Choosing moments to bound the energy of an acyclic C₁₂H₁₄ non-Kekulé diradical in the Pariser–Parr–Pople model

The molecule is C₁₂H₁₄, with the SMILES [CH2]C(=C)C(=C)C(=CC=C)C([CH2])=C. Its 12 carbons, numbered in that order, have one π orbital each, and the 11 bonds are 1–2–3, 4–5, 6–7–8–9, 10–11, 2–4, 4–6, 6–10 and 10–12. The Hamiltonian is H = −t Σ hᵢⱼ + U Σ nᵢ↑nᵢ↓ + Σ Vᵢⱼ(nᵢ − 1)(nⱼ − 1), where hᵢⱼ = Σσ (c†ᵢσ cⱼσ + h.c.) hops along a bond. Here t = 2.4 eV and U = 11.26 eV. The geometry is idealized as flat, with bonds of 1.4 Å and 120° angles; 1–2–4–5, 2–4–6–10, 4–6–7–8, 4–6–10–11 and 6–7–8–9 are trans. The last sum has each pair of atoms once. At r Å apart, Vᵢⱼ is Ohno's form U/√(1 + (Ur/14.4)²) rounded to 0.01 eV, which at the shortest distances gives 7.59 eV at 1.40 Å, 5.25 eV at 2.425 Å and 4.68 eV at 2.80 Å.

E₀ is the lowest energy of this finite lattice model with 12 π electrons. Which of 10 families of constraints raise a lower bound on it most cheaply?

Bounds are rounded outwards (lower ones down, upper ones up), and in the table of candidates, shares between 1.5% and 2% are rounded down. Unless stated otherwise, gaps and percentages come from the printed numbers.

The Hückel levels are ±5.405, ±4.102, ±3.394, ±2.210, ±0.958 and 0 (twice) eV, so 12 free electrons leave an open shell, with two in the two orbitals at 0 eV, at a total of −32.14 eV. With the interaction, the best determinant found, which breaks spin symmetry with |n↑ − n↓| up to 0.71, gives E₀ ≤ −21.2928 eV, and a Lanczos vector of spin 0 over 853,776 determinants gives E₀ ≤ −22.7226 eV. Their difference, 1.4298 eV, serves as the correlation energy.

A ground state makes the matrix ⟨A†B⟩ positive semidefinite for A, B in any list of operators, and has ⟨A†(Σnᵢ − 12)⟩ = 0, so the least ⟨H⟩ under these conditions is a lower bound. The first list has 1, cᵢσ, nᵢ, nᵢ↑nᵢ↓, cᵢ↑cᵢ↓, the spins Sᵢ and their adjoints. Averaging over spin rotations and particle–hole conjugation leaves 312 unknown moments, and the bound is −32.1372 eV, which up to rounding is no better than dropping the interaction. No state has the optimal moments found. They make atom 2 empty, single and double with probabilities p₀ = 0.000, p₁ = 1.000 and p₂ = 0.000, for which Cauchy–Schwarz limits √(⟨h₁₂⟩² + ⟨h₂₃⟩² + ⟨h₂₄⟩²) to √(8p₁)(√p₀ + √p₂) = 0.00, yet they have √(1.321² + 1.321² + 0.703²) = 2.00.

At atom 2 the equations of motion are
  [c₂↑, H] = −2.4c₁↑ − 2.4c₃↑ − 2.4c₄↑ + 11.26n₂↓c₂↑ + φc₂↑,
  [n₂↓c₂↑, H] = 11.26n₂↓c₂↑ + φn₂↓c₂↑ − 2.4(n₂↓c₁↑ − S⁻₂c₁↓ + c†₁↓c₂↑c₂↓) − 2.4(n₂↓c₃↑ − S⁻₂c₃↓ + c†₃↓c₂↑c₂↓) − 2.4(n₂↓c₄↑ − S⁻₂c₄↓ + c†₄↓c₂↑c₂↓),
where φ = 7.59(n₁ − 1) + 7.59(n₃ − 1) + 7.59(n₄ − 1) + 5.25(n₅ − 1) + … is the potential of the other atoms.
They suggest some of these 10 candidates, each taken together with adjoints, spin-rotated images and i ↔ j:
- Hubbard operators: nᵢ↓cᵢ↑ on the 12 atoms
- singlet pairs: cᵢ↑cⱼ↓ − cᵢ↓cⱼ↑ on the 11 bonds
- triplet pairs: cᵢ↑cⱼ↑ on the 11 bonds
- spin-dressed electrons: Sᶻᵢcⱼ↑ + S⁻ᵢcⱼ↓ on the 11 bonds
- charge-dressed electrons: nᵢcⱼ↑ on the 11 bonds
- spin twists: Sᵢ×Sⱼ on the 11 bonds
- distant spin dressings: Sᶻᵢcₖ↑ + S⁻ᵢcₖ↓ on the 14 pairs i, k two bonds apart
- distant pair dressings: c†ₖ↓cᵢ↑cᵢ↓ on the 14 pairs i, k two bonds apart
- two-site density matrices: ρ ⪰ 0 on the 11 bonds
- stationarity conditions: ⟨[H, A†B]⟩ = 0, true of any eigenstate, for A and B of the form cᵢ↑ or nᵢ↓cᵢ↑

Each round tries every candidate left. The table gives the share of the remaining gap that it closes, and in brackets the moments that it adds. Of those that close at least 2% and a third of the round's largest share, the best per added moment is kept. A row ends when its family is kept. Nothing tried in round 6 reaches 2%, so we stop there. Figures for sets whose bounds aren't printed use unrounded values.

candidate | round 1 | round 2 | round 3 | round 4 | round 5 | round 6
Hubbard operators | 55% (96) | 42% (85)
singlet pairs | 32% (55) | 10% (55) | 0% (55) | 0% (55) | 0% (41) | <0.1% (41)
triplet pairs | 0% (55) | 0% (55) | 0% (55) | 0% (55) | 0% (41) | 0% (41)
spin-dressed electrons | 0% (217) | 38% (206) | 25% (316) | 28% (480)
charge-dressed electrons | 43% (217) | 23% (206) | 37% (316)
spin twists | 0% (55) | 10% (55) | 1.8% (55) | 0% (55) | 0.4% (55) | <0.1% (55)
distant spin dressings | 0% (310) | 6% (310) | 18% (450) | 24% (700) | 14% (894)
distant pair dressings | 0% (336) | 1% (336) | 10% (476) | 8% (726) | 5% (918) | 1% (1310)
two-site density matrices | 28% (11)
stationarity conditions | 0% (132) | 0% (132) | 0% (132) | 0% (132) | 0% (132) | 0% (132)

round | added | moments | largest block | seconds for the kept set | E₀ ≥ | gap/correlation energy
1 | two-site density matrices | 323 | 13 | 0.4 | −29.4641 | 471%
2 | Hubbard operators | 408 | 24 | 0.5 | −26.6120 | 272%
3 | charge-dressed electrons | 724 | 46 | 1.1 | −25.1547 | 170%
4 | spin-dressed electrons | 1204 | 68 | 3.4 | −24.4720 | 122%
5 | distant spin dressings | 2098 | 96 | 8.9 | −24.2351 | 106%

The spin-dressed electrons work together with the two-site density matrices: they raise the bound by under 0.001 eV in round 1, but by 2.576 eV in round 2. Once the two-site density matrices are in, the gain from singlet pairs falls from 3.054 eV to 0.659 eV. Leaving one family out of the final set multiplies its gap by 1.00 (two-site density matrices), 1.70 (Hubbard operators), 1.75 (charge-dressed electrons), 1.22 (spin-dressed electrons) and 1.16 (distant spin dressings).

Here are some uncertified moments of the optima found, beside the trial state's. Spin correlations are left out where the energy needn't fix them yet.

moment | round 1 | round 2 | round 5 | trial state
⟨n₁↑n₁↓⟩ | 0.057 | 0.091 | 0.120 | 0.110
⟨n₂↑n₂↓⟩ | 0.074 | 0.203 | 0.208 | 0.200
⟨n₃↑n₃↓⟩ | 0.061 | 0.096 | 0.112 | 0.111
⟨n₄↑n₄↓⟩ | 0.083 | 0.204 | 0.204 | 0.194
⟨n₅↑n₅↓⟩ | 0.083 | 0.145 | 0.154 | 0.151
⟨h₁₂⟩ | 1.244 | 1.273 | 1.278 | 1.242
⟨h₂₃⟩ | 1.296 | 1.296 | 1.228 | 1.250
⟨h₂₄⟩ | 0.861 | 0.724 | 0.685 | 0.631
⟨h₄₅⟩ | 1.478 | 1.539 | 1.551 | 1.600
⟨h₄₆⟩ | 0.970 | 0.891 | 0.831 | 0.731
⟨S₁·S₂⟩ | – | – | −0.249 | −0.260
⟨S₂·S₃⟩ | – | – | −0.239 | −0.261
⟨S₂·S₄⟩ | – | – | −0.068 | −0.061
⟨S₄·S₅⟩ | – | – | −0.341 | −0.383

The mean occupations per one-electron orbital, each rounded on its own, are:

level | round 1 | round 2 | round 5 | trial state
−5.405 | 1.996 | 1.995 | 1.980 | 1.970
−4.102 | 1.996 | 1.988 | 1.966 | 1.951
−3.394 | 1.984 | 1.979 | 1.957 | 1.937
−2.210 | 1.992 | 1.957 | 1.919 | 1.898
−0.958 | 1.976 | 1.797 | 1.821 | 1.794
0.000 | 1.000 | 1.000 | 1.000 | 1.000
0.958 | 0.024 | 0.203 | 0.180 | 0.206
2.210 | 0.008 | 0.043 | 0.081 | 0.102
3.394 | 0.016 | 0.021 | 0.043 | 0.063
4.102 | 0.004 | 0.013 | 0.034 | 0.049
5.405 | 0.004 | 0.005 | 0.020 | 0.031

With the multipliers checked in interval arithmetic, the families kept give −24.2351 ≤ E₀ ≤ −22.7226 eV. For the plain Hubbard model on the same graph, in units of t, here is the bracket with the first list and Hubbard operators, and the share of it that one more family closes.

model | Hubbard, U = 1t | Hubbard, U = 2t | Hubbard, U = 4t
E₀ ≤ | −10.893 | −8.889 | −6.133
E₀ ≥ | −11.209 | −9.551 | −7.225
singlet pairs | 0% | 0% | 0%
triplet pairs | 0% | 0% | 0%
spin-dressed electrons | 64% | 61% | 59%
charge-dressed electrons | 16% | 17% | 19%
spin twists | 0% | 0% | 0%
distant spin dressings | 66% | 55% | 37%
distant pair dressings | 18% | 8% | 3%
two-site density matrices | 0% | 0% | 0%
stationarity conditions | 0% | 0% | 0%